OH⁸⁺ at a bond length of 1, 4fσ state: a lower bound for an excited state, by cutting at its nodes

An electron moves around two fixed nuclei on the z axis: A, of charge 8, at z = −0.5, and B, of charge 1, at z = 0.5. Its distances are a from A and b from B. In atomic units, without the constant Coulomb energy between A and B,
  H = −∇²/2 + V, with V = −8/a − 1/b.
Use the prolate spheroidal coordinates λ = a + b and μ = a − b, and let p = λ² − μ², so that λ ≥ 1, −1 ≤ μ ≤ 1 and V = 14μ/p − 18λ/p. The eigenfunctions with angular momentum 0 about the axis can be taken to be a function of λ times a function of μ. E is the energy of the one with no nodes in λ and three nodes in μ, named here by its united-atom limit. Numerically, E ≈ −2.61103 (computed). The task is to prove E ≥ −2.614 without a basis set.

On functions of λ and μ, 0.5p(H + 2.614) acts as the sum of
  L = −(λ² − 1)∂²/∂λ² − 2λ∂/∂λ + 1.307λ² − 9λ and
  M = −(1 − μ²)∂²/∂μ² + 2μ∂/∂μ + 7μ − 1.307μ².
Let F be L's eigenvalue with no nodes, and G be M's with three nodes. If −2.614 is replaced by a higher energy, F + G falls, because p > 0, and it vanishes at E. So the claim is that F + G ≥ 0. Numerically F ≈ −11.8618 and G ≈ 11.8756, so the two lower bounds can afford to lose 0.0138 between them.

To bound an eigenvalue with n nodes, cut the range at any n points. Vanishing there is n conditions, so by the min–max principle the eigenvalue is at least the lowest of the pieces' own lowest eigenvalues, for functions that vanish at the cuts. Nothing is lost if the cuts are at the true nodes. By Barta's inequality, a piece's lowest eigenvalue is at least the infimum of w = Lφ/φ, or Mφ/φ, for any smooth φ that is positive inside it. Take φ to be exp(−S) times a factor that vanishes at the cuts, with separate coefficients in S on each piece. Each round works on one variable, and first tries moving its cuts, if any are free to move. If there are none, or that wins back too little of the loss, it adds a term instead. The terms to try are drawn at random from a short list, with some constants sized from the computed mean of λ. They are judged by the total over the pieces, since moving the cuts can share out a gain. Optimized values are only computed. The losses come from the printed numbers, as does the final percentage, which is rounded up.

λ needs no cut.
On λ ≥ 1, with φ = exp(−αλ),
  w = −α²(λ² − 1) + (2α − 9)λ + 1.307λ².
The best choice is α ≈ 0.315, for which inf w ≈ −14.40.

First cut μ at the nodes of the united atom's spherical harmonic, μ = −0.77, 0 and 0.77.
On −1 ≤ μ ≤ −0.77, with φ = (−0.77 − μ) exp(−αμ),
  w = −α²(1 − μ²) + (7 − 2α)μ − 1.307μ² − 2α(1 − μ²)/(−0.77 − μ) − 2μ/(−0.77 − μ).
The best choice is α ≈ 1.77, for which inf w ≈ 3.9.
On −0.77 ≤ μ ≤ 0, with φ = −μ(0.77 + μ) exp(−αμ),
  w = −α²(1 − μ²) + (7 − 2α)μ − 1.307μ² + (−2 + 1.54μ + 6μ²)/(μ(0.77 + μ)) − 2α(1 − μ²)(−0.77 − 2μ)/(μ(0.77 + μ)).
The best choice is α ≈ 1.07, for which inf w ≈ 8.4.
On 0 ≤ μ ≤ 0.77, with φ = μ(0.77 − μ) exp(−αμ),
  w = −α²(1 − μ²) + (7 − 2α)μ − 1.307μ² − (−2 − 1.54μ + 6μ²)/(μ(0.77 − μ)) + 2α(1 − μ²)(0.77 − 2μ)/(μ(0.77 − μ)).
The best choice is α ≈ −0.593, for which inf w ≈ 14.2.
On 0.77 ≤ μ ≤ 1, with φ = (μ − 0.77) exp(−αμ),
  w = −α²(1 − μ²) + (7 − 2α)μ − 1.307μ² + 2α(1 − μ²)/(μ − 0.77) + 2μ/(μ − 0.77).
The best choice is α ≈ −1.42, for which inf w ≈ 17.0.

Round 1. The bounds lose 2.5 on F and 8.0 on G, so work on G. The lowest piece is −1 ≤ μ ≤ −0.77. A piece's level rises as it shrinks, so adjust the cuts numerically, towards equal bounds. Rounded, the new cuts are at μ = −0.8584, −0.2718 and 0.5979, and inf w on the pieces is 11.41, 11.41, 11.41 and 11.41.

Round 2. The bounds lose 2.5 on F and 0.47 on G, so work on F. The best S is about 0.3λ, for which w is −7.7, −10.2, −13.7, −9.3 and 53.1 at λ = 1.1, 1.6, 2.7, 5.5 and 10.9. Try another term in S:
  term | inf w
  1/λ | −12.791
  ln(λ) | −11.895
  1/(5 + λ) | −12.568
  ln(1 + λ) | −12.454
  λ³ | not tried, as it would send w to −∞ for large λ
Keep ln(λ), so that S = αλ + β ln(λ).

Round 3. The bounds lose 0.033 on F and 0.47 on G, so work on G. An attempt to move the cuts gains little. The piece whose bound is furthest below its own computed level is −0.2718 ≤ μ ≤ 0.5979, where the best S is about −0.04μ, for which w is 40.87, 12.78, 11.41, 12.17 and 16.29 at μ = −0.23, −0.04, 0.16, 0.35 and 0.53. Try another term in S:
  term | inf w on each piece
  ln(1 + μ²) | 11.49, 11.75, 12.24, 11.51
  1/(2 + μ) | 11.56, 11.64, 12.31, 11.61
  μ³ | 11.57, 11.67, 11.61, 11.58
Keep 1/(2 + μ), which has the highest total, so that S = αμ + β/(2 + μ).

Round 4. The bounds lose 0.033 on F and 0.32 on G, so work on G. The lowest piece is −1 ≤ μ ≤ −0.8584. A piece's level rises as it shrinks, so adjust the cuts numerically, towards equal bounds. Rounded, the new cuts are at μ = −0.86, −0.279 and 0.607, and inf w on the pieces is 11.794, 11.793, 11.779 and 11.786.

Round 5. The bounds lose 0.033 on F and 0.097 on G, so work on G. An attempt to move the cuts gains little. The piece whose bound is furthest below its own computed level is −0.86 ≤ μ ≤ −0.279, where the best S is about 1.9862μ + 0.526/(2 + μ), for which w is 12.090, 11.956, 11.795, 12.209 and 16.913 at μ = −0.83, −0.7, −0.57, −0.44 and −0.33. Try another term in S:
  term | inf w on each piece
  1/(2 − μ) | 11.818, 11.985, 11.886, 11.795
  μ³ | 11.817, 11.920, 11.891, 11.796
  μ² | 11.818, 11.973, 11.901, 11.796
  ln(1 + μ²) | 11.818, 11.992, 11.784, 11.796
  ln(2 + μ) | 11.817, 11.963, 11.908, 11.796
Keep μ², which has the highest total, so that S = αμ + β/(2 + μ) + γμ².

Round 6. The bounds lose 0.033 on F and 0.080 on G, so work on G. The lowest piece is 0.607 ≤ μ ≤ 1. A piece's level rises as it shrinks, so adjust the cuts numerically, towards equal bounds. Rounded, the new cuts are at μ = −0.86032, −0.27719 and 0.61039, and inf w on the pieces is 11.8647, 11.8638, 11.8642 and 11.8641.

Round 7. The bounds lose 0.033 on F and 0.012 on G, so work on F. The best S is about 1.1256λ − 2.747 ln(λ), for which w is −11.255, −11.818, −11.891, −11.887 and −10.953 at λ = 1.1, 1.6, 2.7, 5.5 and 10.9. Try another term in S:
  term | inf w
  λ³ | not tried, as it would send w to −∞ for large λ
  ln(1 + λ) | −11.8914
  1/(1 + λ) | −11.8946
  1/λ | −11.8885
Keep 1/λ, so that S = αλ + β ln(λ) + γ/λ.

Round 8. The bounds lose 0.027 on F and 0.012 on G, so work on F. The best S is about 1.11138λ − 2.655 ln(λ) + 0.17/λ, for which w is −11.415, −11.862, −11.876, −11.837 and −9.693 at λ = 1.1, 1.6, 2.7, 5.5 and 10.9. Try another term in S:
  term | inf w
  λ³ | not tried, as it would send w to −∞ for large λ
  1/(5 + λ) | −11.8674
  ln(1 + λ) | −11.8714
Keep 1/(5 + λ), so that S = αλ + β ln(λ) + γ/λ + δ/(5 + λ).

Round 9. The bounds lose 0.0056 on F and 0.012 on G, so work on G. An attempt to move the cuts gains little. The piece whose bound is furthest below its own computed level is −0.27719 ≤ μ ≤ 0.61039, where the best S is about 1.44136μ + 6.9/(2 + μ) − 0.24μ², for which w is 13.435, 11.864, 11.880, 11.865 and 12.062 at μ = −0.23, −0.04, 0.17, 0.36 and 0.54. Try another term in S:
  term | inf w on each piece
  μ³ | 11.8658, 11.8793, 11.8803, 11.8649
  μ⁶ | 11.8656, 11.8804, 11.8693, 11.8648
  ln(2 − μ) | 11.8658, 11.8808, 11.8767, 11.8648
Keep μ³, which has the highest total, so that S = αμ + β/(2 + μ) + γμ² + δμ³.

Round 10. The bounds lose 0.0056 on F and 0.011 on G, so work on G. The lowest piece is 0.61039 ≤ μ ≤ 1. A piece's level rises as it shrinks, so adjust the cuts numerically, towards equal bounds. Rounded, the new cuts are at μ = −0.86036, −0.27713 and 0.61075, and inf w on the pieces is 11.8716, 11.8727, 11.8723 and 11.8722.

The bounds are now about −11.8674 and 11.8716, whose sum is safely positive. So it is enough to prove F ≥ −11.87 and G ≥ 11.87. On each piece, try subsets of the terms, and keep the fewest that leave room for rounding. Round their coefficients one at a time, optimizing the rest again. With these rounded coefficients, each piece's inequality is one for a polynomial on an interval, and is proved by Bernstein subdivision:
  λ ≥ 1: φ = exp(−S) with S = 1.086λ − 1.324 ln(λ) + 1.13/λ + 20/(5 + λ) gives w ≥ −11.87
  −1 ≤ μ ≤ −0.86036: φ = (−0.86036 − μ) exp(−S) with S = 8.748μ + 4.71μ² + 1.2μ³ gives w ≥ 11.87
  −0.86036 ≤ μ ≤ −0.27713: φ = (0.86036 + μ)(−0.27713 − μ) exp(−S) with S = 2.464μ + 0.426/(2 + μ) + 0.7μ² + 0.3μ³ gives w ≥ 11.87
  −0.27713 ≤ μ ≤ 0.61075: φ = (0.61075 − μ)(0.27713 + μ) exp(−S) with S = 2.2922μ + 10.32/(2 + μ) − 0.65μ² + 0.15μ³ gives w ≥ 11.87
  0.61075 ≤ μ ≤ 1: φ = (μ − 0.61075) exp(−S) with S = 2.191μ + 19/(2 + μ) − 0.3μ² gives w ≥ 11.87
Hence F + G ≥ 0, and E ≥ −2.614, which is within 0.12% of the computed E.